Raising a lower bound one Pauli string at a time: 8 electrons in 8 orbitals of glycolic acid with its C3–O5 bond stretched to 1.85 Å

Glycolic acid (C₂H₄O₃, SMILES OCC(=O)O, with its heavy atoms numbered from the left), with its C3–O5 bond stretched from 1.33 to 1.85 Å. Bond lengths in Å: C2–C3 1.51; C3–O4 1.20. We keep 8 electrons in 8 localized RHF/6-31G* orbitals, and freeze the other 32. Filled in the mean field: 1 = σ(C3–O4), 2 = σ(C2–C3), 3 = σ(C3–O5), 4 = π(C3–O4). Empty: 5 = π*(C3–O4), 6 = σ*(C3–O5), 7 = σ*(C2–C3), 8 = σ*(C3–O4).

We keep only the states in which each of the orbital pairs (1, 8), (2, 7), (3, 6) and (4, 5) holds one up and one down electron. Each electron is then a qubit, which is 0 in the first orbital of its pair and 1 in the second. Qubits 1, 2, 3 and 4 are the pairs' up electrons, and 5, 6, 7 and 8 their down electrons. Leaving out states can only raise the energy, so a lower bound for these qubits is not one for the whole active space. In Pauli strings, with rounded coefficients in millihartree and without its constant or any very small terms, H is defined as the average of this sum and its image under the exchange of qubits 1 ↔ 5, 2 ↔ 6, 3 ↔ 7 and 4 ↔ 8:
196 X1 − 1578 Z1 − 67 X2 − 946 Z2 + 123 X3 − 525 Z3 + 138 X4 − 475 Z4 − 48 X1X2 + 10 X1Z2 + 2 Y1Y2 + 36 X1X3 + 6 X1Z3 − 3 Y1Y3 + 4 Z1X3 − 8 Z1Z3 + 160 X1X4 − 80 X1Z4 − 22 Y1Y4 − 22 Z1X4 − 4 Z1Z4 + 171 X1X5 − 38 X1Z5 + 23 Z1Z5 − 59 X1X6 + 8 X1Z6 + 11 Z1X6 − 4 Z1Z6 + 52 X1X7 − 3 X1Z7 − 3 Z1X7 − 3 Z1Z7 + 239 X1X8 − 100 X1Z8 − 29 Z1X8 + 29 Z1Z8 − 59 X2X3 + 14 X2Z3 + 7 Y2Y3 − 3 Z2Z3 − 34 X2X4 + 15 X2Z4 + 2 Y2Y4 + 9 Z2X4 − 5 Z2Z4 + 148 X2X6 − 43 X2Z6 + 18 Z2Z6 − 75 X2X7 + 34 X2Z7 + 14 Z2X7 − 4 Z2Z7 − 66 X2X8 + 37 X2Z8 + 16 Z2X8 − 8 Z2Z8 + 34 X3X4 − 14 X3Z4 + 8 Z3X4 − 4 Z3Z4 + 167 X3X7 − 99 X3Z7 + 29 Z3Z7 + 51 X3X8 − 25 X3Z8 + 5 Z3X8 + 144 X4X8 − 123 X4Z8 + 34 Z4Z8

E₀ is the lowest eigenvalue of this H. Its energy is linear in the moments, the expectation values of Pauli strings. As H is real, we can take the state to be real, so that strings with an odd number of Y's have moment zero. We also average the state over the exchange, so that a string and its image have the same moment. Minimizing ⟨H⟩ over all values of the moments that meet a chosen set of necessary conditions is a semidefinite program, and gives a lower bound (the moment or sum-of-squares hierarchy, or bootstrap).

The conditions that we impose are:
- Box bounds: every moment is within ±1.
- The square O†O has ⟨O†O⟩ ≥ 0 for every real combination O of the operators in a chosen basis, so that their moment matrix ⟨A†B⟩ is positive semidefinite. The basis can hold 1 and any string on one or two qubits, times i if it has an odd number of Y's. Products follow from X² = Y² = Z² = 1, XY = iZ, YZ = iX and ZX = iY. A moment enters the program when it first appears in H or in a condition, so a larger basis can bring new unknowns. So we test a candidate on the known part of its matrix, leaving out the operators whose products with it are new moments.

This H is small enough to diagonalize, so we do that first. To make a trial state, we take the main kets of the exact lowest state, and optimize and round their amplitudes. This trial state, which we don't normalize, gives an upper bound. Its kets give the qubits in order, with Z = 1 on 0 and Z = −1 on 1.
ψ = 100|00000000⟩ − 15|00100010⟩ − 15|00010001⟩ − 7|01000100⟩ − 5|10001000⟩ − 5|00011000⟩ − 5|10000001⟩ + 4|00010000⟩ + 4|00000001⟩ − 3|10010000⟩ − 3|00001001⟩ + 2|00100000⟩ + 2|00100100⟩ + 2|00010100⟩ + 2|00000010⟩ + 2|01000010⟩ − 2|00010010⟩ + 2|01000001⟩ − 2|00100001⟩ + 2|00110011⟩ + |01100000⟩ + |01001000⟩ + |10000100⟩ + |10101010⟩ + |00111010⟩ + |00000110⟩ + |01100110⟩ + |10010001⟩ + |00011001⟩ + |10011001⟩ + |01010101⟩ + |10100011⟩
Its energy is U ≈ −3521.116, and its correlation energy, counted from its first ket, is 87. By the gap we mean U minus the lower bound, and by a gain or loss a rise or fall of the lower bound. We also use E₀ to judge our progress and decide when to stop.

We start with these operators in the basis:
Basis: 1, X1, iY1, Z1, X2, iY2, Z2, X3, iY3, Z3, X4, iY4, Z4, X5, iY5, Z5, X6, iY6, Z6, X7, iY7, Z7, X8, iY8, Z8
The bound is then −3539.54.

At each step we look for single operators or small groups that would rule out the current minimizer, and shortlist them, mainly by cheap estimates that use ψ. We try each candidate by solving again, and keep the one that raises the bound most per operator. Those that we show or work through are picked afterwards: the winner, and a sample that favours large gains and violations. Choices are made before rounding, and ties or very near ties are broken arbitrarily. Gains, losses and computed bounds follow from the rounded gaps, so a very small gain or loss shows as zero. Moments, matrix entries, weights and other diagnostics are each rounded from unrounded values, so they can disagree in the last digits, or show as zero when small. Numbers are computed in floating point unless they are called proved. Proved bounds are rounded outwards, and the windows between them come from the printed numbers, as do percentages. By the minimizer we mean the optimal moments, taken near their analytic centre if they aren't unique.

The dual solution is a certificate: it writes ⟨H⟩ as the bound plus nonnegative terms, such as weighted squares. A term's slack is its value in ψ, so the slacks add up to the gap and show where the bound, or ψ, falls short. In a tight certificate, an operator's square can therefore have a large weight only if the operator nearly annihilates ψ. A certificate's split into squares isn't unique, so squares that we quote in different places can come from different splits. If a square averages to −v at the minimizer, forcing it up to zero should raise the bound by about kv²/2, where k is its stiffness. A new operator often gains more than that, since it allows other squares too. One extra solve gives the stiffness of every square: 1/k = gᵀ(∇²Φ)⁻¹g, where g is the gradient of that average with respect to the independent moments, and Φ = −μ Σ log det is the interior-point solver's barrier, summed over the blocks and scalar inequalities, at the central path's point with μ = gap/200.

Step 1. The gap is 18.42. We try 29 candidates, and show 10.
Terms with most slack, taking at most one from each block: the square of X4 + X8 + 0.69 iY4 + 0.69 iY8 + … with weight 37 has 6.2.
The off-diagonal moments that lower the minimizer's energy most, relative to ψ, are ⟨X4X8⟩ = −0.36 (−0.28 in ψ; coefficient 144 in ⟨H⟩, counting every term with this moment), ⟨X3X7⟩ = −0.36 (−0.29 in ψ; coefficient 167 in ⟨H⟩) and ⟨X2X6⟩ = −0.161 (−0.136 in ψ; coefficient 148 in ⟨H⟩).
add | lowest eigenvector of the enlarged matrix | eigenvalue −v | eigenvector's square in ψ | k | kv²/2 | gain
iZ1Y8 | 0.8 iY8 + 0.4 X8 − 0.4 iZ1Y8 + 0.2 X4 + … | −0.026 | 0.0044 | 23000 | 7.8 | 2.89
Y3Y7 | 0.4 Z3 + 0.4 Z7 + 0.3 Y3Y7 − 0.8 + … | −0.076 | 0.0054 | 3400 | 10 | 6.05
Z3Z7 | 0.5 Z3 + 0.5 Z7 − 0.5 Z3Z7 − 0.5 + … | −0.13 | 0.087 | 900 | 7.6 | 2.60
iY4Z5 | 0.8 iY4 + 0.4 X4 − 0.4 iY4Z5 + 0.2 X8 + … | −0.026 | 0.0044 | 23000 | 7.8 | 2.89
iX4Y8 | 0.6 Z4 + 0.6 Z8 + 0.4 iX4Y8 − 0.2 + … | −0.18 | 0.023 | 490 | 7.9 | 7.17
X4Z8 | 0.7 X4 + 0.4 iY4 − 0.4 X4Z8 − 0.3 iY8 + … | −0.10 | 0.017 | 1400 | 7.0 | 6.45
iY4X8 | 0.6 Z8 + 0.6 Z4 + 0.4 iY4X8 − 0.2 + … | −0.18 | 0.023 | 490 | 7.9 | 7.17
Y4Y8 | 0.4 Z4 + 0.4 Z8 + 0.3 Y4Y8 − 0.8 + … | −0.082 | 0.0094 | 2700 | 9.1 | 6.63
iY4Z8 | 0.7 iY4 + 0.4 X4 − 0.4 iY4Z8 + 0.3 X8 + … | −0.10 | 0.013 | 1400 | 7.0 | 6.58
iZ4Y8 | 0.7 iY8 + 0.4 X8 − 0.4 iZ4Y8 + 0.3 X4 + … | −0.10 | 0.013 | 1400 | 7.0 | 6.58
We keep iX4Y8.

Step 2. The gap is 11.25. We try 30 candidates, and show 11.
Terms with most slack: the square of X3 + X7 + 0.68 iY3 + 0.72 + … with weight 53 has 5.3.
Off the diagonal, the energy is lowered most by ⟨X3X7⟩ = −0.35 (−0.29 in ψ; coefficient 167 in ⟨H⟩), ⟨X1X8⟩ = −0.101 (−0.085 in ψ; coefficient 239 in ⟨H⟩) and ⟨X2X6⟩ = −0.160 (−0.136 in ψ; coefficient 148 in ⟨H⟩).
The minimizer has ⟨Z3Z7⟩ = 0.74 (1.00 in ψ), ⟨Z3⟩ = 0.932, ⟨X3X7⟩ = −0.35 and ⟨Y3Y7⟩ = 0.35. For O = X3 + 0.6 iY3 − 0.6 X3Z7 − 0.4 iY7,
⟨O†O⟩ = 1.88 − 2.4⟨Z3⟩ + 0.72⟨Z3Z7⟩ − 0.48⟨Y3Y7⟩ + 0.48⟨X3X7⟩ = 1.880 − 2.237 + 0.533 − 0.168 − 0.168 = −0.160, against 0.028 in ψ.
Adding X3Z7 would bring in 12 new moments, and give the enlarged matrix the lowest eigenvalue −0.090, whose eigenvector's square has stiffness 1900, which suggests a gain of 7.7. It gains 5.58.
Other candidates:
add | eigenvector | −v | in ψ | k | kv²/2 | gain
Z1X3, X3Z5, X3Z7 | 0.5 iY3 − 0.5 X3Z7 − 0.3 iY7 + 0.3 X3 + … | −0.14 | 0.014 | 900 | 8.8 | 5.80
X1Z5 | 0.8 X1 + 0.5 iY1 − 0.3 X1Z5 − 0.1 iY5 + … | −0.011 | 0.0026 | 50000 | 3.0 | 1.26
iY1Z5 | 0.8 iY1 + 0.5 X1 − 0.4 iY1Z5 + 0.1 X5 + … | −0.012 | 0.0020 | 43000 | 3.1 | 1.42
iZ1Y7, iZ2Y7, iZ3Y7 | 0.6 iZ3Y7 − 0.5 X7 − 0.3 X3 − 0.3 iY7 + … | −0.14 | 0.011 | 880 | 8.6 | 5.69
iY2Z6 | 0.8 iY2 + 0.4 X2 − 0.4 iY2Z6 + 0.1 X6 + … | −0.019 | 0.0017 | 14000 | 2.5 | 0.94
iZ2Y6 | 0.8 iY6 + 0.4 X6 − 0.4 iZ2Y6 + 0.1 X2 + … | −0.019 | 0.0017 | 14000 | 2.5 | 0.94
iX3Y7 | 0.6 Z3 + 0.6 Z7 + 0.4 iX3Y7 − 0.2 + … | −0.17 | 0.015 | 670 | 10 | 5.80
iY3X7 | 0.6 Z7 + 0.6 Z3 + 0.4 iY3X7 − 0.2 + … | −0.17 | 0.015 | 670 | 10 | 5.80
Y3Y7 | 0.4 Z3 + 0.4 Z7 + 0.3 Y3Y7 − 0.8 + … | −0.076 | 0.0053 | 3500 | 10 | 5.71
iZ3Y7 | 0.7 iY7 + 0.4 X7 − 0.4 iZ3Y7 + 0.3 X3 + … | −0.090 | 0.0093 | 1900 | 7.7 | 5.55
We keep iX3Y7.

Step 3. The gap is 5.45. We try 29 candidates, and show 11.
Terms with most slack: the square of X5 + 0.97 X1 + 0.79 iY5 + 0.77 iY1 + … with weight 98 has 1.7.
(a) The minimizer has ⟨Z1Z5⟩ = 0.943 (0.99 in ψ), ⟨Z1⟩ = 0.9857 and ⟨Y1Y5⟩ = 0.115. For O = iY1 + 0.5 X1 − 0.5 iY1Z5 − 0.1 iY5,
⟨O†O⟩ = 1.51 − 2⟨Z1⟩ − 0.2⟨Y1Y5⟩ + 0.5⟨Z1Z5⟩ = 1.5100 − 1.9714 − 0.0230 + 0.4715 = −0.0129, against 0.0060 in ψ.
Adding iY1Z5 would bring in 8 new moments, and give eigenvalue −0.012 and stiffness 50000, so we expect 3.6. It gains 1.32.
(b) The minimizer has ⟨Z1Z6⟩ = 1.000 (0.977 in ψ) and ⟨Y2Y6⟩ = 0.163. For O = Z2 − Z5 + 0.2 iX2Y6,
⟨O†O⟩ = 2.04 − 2⟨Z1Z6⟩ − 0.4⟨Y2Y6⟩ = 2.040 − 2.000 − 0.065 = −0.025, against 0.031 in ψ.
Adding iX2Y6 would bring in 8 new moments, and give eigenvalue −0.033 and stiffness 4000, so we expect 2.2. It gains 0.95.
Gains from other candidates: Z1Z2 → 0.13; X1Z5 → 1.18; Z1Z5 → 0.83; X1Z8 and iY1Z8 → 1.11; Z2Z4 → 0.11; iY2X6 → 0.95; iY2Z6 → 1.02; Z2X6 → 0.98; Z5Z6 → 0.13.
We keep iY1Z5.

Step 4. The gap is 4.13. We try 29 candidates, and show 13.
The minimizer has ⟨Z2Z6⟩ = 0.938 (1.00 in ψ), ⟨Z2⟩ = 0.984, ⟨X2X6⟩ = −0.16 and ⟨Y2Y6⟩ = 0.16. For O = iY2 + 0.5 X2 − 0.5 iY2Z6 + 0.2 X6,
⟨O†O⟩ = 1.54 − 2⟨Z2⟩ + 0.5⟨Z2Z6⟩ + 0.2⟨X2X6⟩ − 0.2⟨Y2Y6⟩ = 1.540 − 1.968 + 0.469 − 0.032 − 0.032 = −0.023, against 0.0063 in ψ.
Adding iY2Z6 would bring in 9 new moments, and give eigenvalue −0.019 and stiffness 16000, so we expect 2.9. It gains 0.94.
Gains from other candidates: iZ1Y4 and iY4Z5 → 0.51; iY1X8 → 0.47; Z2Z4 → 0.07; X2X6 → 0.82; X2Z6 → 0.90; iY2X6 → 0.91; Y2Y6 → 0.85; Z2X6 → 0.90; iZ2Y6 → 0.94; Z2Z6 → 0.50; iX4Y5 → 0.48; iY4Z5 → 0.42.
We keep iY2Z6.

Step 5. The gap is 3.19. We try 30 candidates, and show 13.
Terms with most slack: the square of X5 + 0.91 iY5 + 0.46 X4 − 0.45 X6 + … with weight 329 has 1.4.
(a) The minimizer has ⟨Z1Z6⟩ = 0.9972 (0.977 in ψ) and ⟨Y1Y8⟩ = 0.117. For O = Z2 − Z5 − 0.1 iY4X5,
⟨O†O⟩ = 2.01 − 2⟨Z1Z6⟩ − 0.2⟨Y1Y8⟩ = 2.0100 − 1.9944 − 0.0234 = −0.0078, against 0.035 in ψ.
Adding iY4X5 would bring in 8 new moments, and give eigenvalue −0.015 and stiffness 1200, so we expect 0.14. It gains 0.48.
(b) The minimizer has ⟨X1X8⟩ = −0.096. For O = Z1 − Z6 + 0.1 iY1X8,
⟨O†O⟩ = 2.01 − 2⟨Z1Z6⟩ + 0.2⟨X1X8⟩ = 2.0100 − 1.9944 − 0.0192 = −0.0036, against 0.039 in ψ.
Adding iY1X8 would bring in 7 new moments, and give eigenvalue −0.012 and stiffness 1600, so we expect 0.12. It gains 0.48.
Gains from other candidates: iX1Y8 → 0.42; X1Z8 and iY1Z8 → 0.40; Y1Y8 → 0.32; iY1Z8 → 0.37; iX2Y6 → 0.07; iY2X6 → 0.07; Z3X4 and X4Z7 → 0.07; iZ3Y8 and iZ7Y8 → 0.13; X4Z5 → 0.20; iY4Z5 → 0.37; Z4X5 → 0.15.
We keep iY4X5.

Step 6. The gap is 2.705. We try 29 candidates, and show 10.
Off the diagonal, the energy is lowered most by ⟨X2X6⟩ = −0.148 (−0.136 in ψ; coefficient 148 in ⟨H⟩), ⟨X1⟩ = −0.014 (−0.009 in ψ; coefficient 196 in ⟨H⟩) and ⟨X1X7⟩ = −0.017 (0.001 in ψ; coefficient 52 in ⟨H⟩).
add | eigenvector | −v | in ψ | k | kv²/2 | gain
iZ1Y6 | 0.8 X6 + 0.5 iZ1Y6 + 0.3 iY6 − 0.07 iY2Z6 + … | −0.0062 | 0.0060 | 550 | 0.011 | 0.038
Y1Y8 | 0.6 Z5 − 0.5 Z8 − 0.4 Z1 − 0.09 Y1Y8 + … | −0.0034 | 0.0019 | 12000 | 0.069 | 0.089
iX2Y6 | 0.6 Z2 + 0.5 Z6 − 0.4 Z5 + 0.2 iX2Y6 + … | −0.0093 | 0.013 | 110 | 0.005 | 0.045
iY2X6 | 0.6 Z6 + 0.5 Z2 − 0.4 Z1 + 0.2 iY2X6 + … | −0.0093 | 0.013 | 110 | 0.005 | 0.050
iZ3Y4, iY4Z7 | 0.6 X4 + 0.5 iY4 + 0.3 iZ3Y4 − 0.3 iY4Z7 + … | −0.0033 | 0.0029 | 7000 | 0.038 | 0.105
X3Z7 | 0.5 X3 − 0.5 iY7 + 0.4 iY3 − 0.2 X3Z7 + … | −0.00053 | 0.00076 | 130000 | 0.018 | 0.042
iY4X7 | 0.5 Z4 + 0.5 Z7 + 0.06 iY4X7 − 0.4 + … | −0.0033 | 0.0040 | 3900 | 0.021 | 0.124
Y4Y8 | 0.5 Y4Y8 + 0.4 X1 − 0.4 iX4Y8 + 0.4 X5 + … | −0.013 | 0.0027 | 470 | 0.040 | 0.062
iZ4Y8 | 0.5 iY8 + 0.4 X4 − 0.3 Z1 − 0.3 iZ4Y8 + … | −0.0020 | 0.0024 | 30000 | 0.060 | 0.098
iY5Z8 | 0.4 Z5 + 0.4 X8 − 0.1 iY5Z8 − 0.4 + … | −0.00090 | 0.0022 | 58000 | 0.023 | 0.042
We keep iY4X7.

With 6 operators added, the bound is −3523.697 and the gap is 2.581. We stop here, because little is left to gain in this way.

To see which of the first 5 choices still matter, we take each out of the final basis in turn:
operators | gain when added | loss if removed now
iX4Y8 | 7.17 | 5.73
iX3Y7 | 5.80 | 5.67
iY1Z5 | 1.32 | 0.73
iY2Z6 | 0.94 | 0.94
iY4X5 | 0.48 | 0.50

A cheaper search takes the candidate with the highest score per operator at each step, without trying the others. Let −v be the lowest eigenvalue that the candidate's block would have at the minimizer, and s the average in ψ of that eigenvector's square. From the same start, each score picks up to 6 operators, and stops sooner if it finds no candidate that fits. These are its picks, and the gap after each:
By the violation v: iX4Y8 → 11.25; iX3Y7 → 5.45; iX2Y6 → 4.50; Z1Z5 → 3.70; Z1Z8 → 3.58; iY1X8 → 3.12.
By the relative violation v/(v + s): Z1Z2 → 18.31; Z1Z7 → 17.56; Z2Z4 → 17.55; Y3Y7 → 12.15; iX4Y8 → 5.40; iY2Z6 → 4.64.
By their product v²/(v + s): iX4Y8 → 11.25; iX3Y7 → 5.45; Z1Z2 → 5.32; Z1Z5 → 4.53; Z2X6 and iZ2Y6 → 3.63.
By the estimate kv²/2, capped at gap × v/(v + s): Y3Y7 → 12.37; Z1Z8 → 10.25; iX4Y8 → 4.99; iY2Z6 → 4.21; Y1Y8 → 3.80; X1Z5 → 3.49.
The search above left 2.581 after 6 operators.

The sum-of-squares certificate for the conditions that we chose, rounded to rational numbers and verified in exact arithmetic, proves E₀ ≥ −3523.697. These are some of its main squares:
weight | operator | slack
710 | X5 + 0.97 iY5 + 0.13 X4 + 0.13 iY1 + … | 0.83
467 | X6 + 0.96 iY6 + 0.16 X2 + 0.15 iY2 + … | 0.62
156 | X3 + 0.91 iY3 + 0.45 X7 + 0.46 + … | 0.35
145 | X4 + 0.95 iY4 − 0.42 Z4 + 0.54 + … | 0.37
68 | iY1 + 0.9 X1 + 0.15 X8 − 0.1 iY5 + … | 0.06
63 | iY7 + 0.95 X7 − 0.29 iY3 − 0.16 Z7 + … | 0.10
To see why X5 and iY5 go together, note that X5|00000000⟩ = −iY5|00000000⟩. So this ket of ψ is annihilated by X5 + iY5. Its square averages to 0.024 in ψ, against 1.0 for X5 alone.
Note that X6|00000000⟩ = −iY6|00000000⟩. So this ket of ψ is annihilated by X6 + iY6. Its square averages to 0.023 in ψ, against 1.0 for X6 alone.
Note that X3|00000000⟩ = −iY3|00000000⟩. So this ket of ψ is annihilated by X3 + iY3. Its square averages to 0.092 in ψ, against 1.0 for X3 alone.

With the trial state, we have proved −3523.697 ≤ E₀ ≤ −3521.115, a window of 2.582, or 3.0% of ψ's correlation energy. Our earlier diagonalization gave E₀ ≈ −3523.095, so the lower bound is off by 0.602 and the upper by 1.980.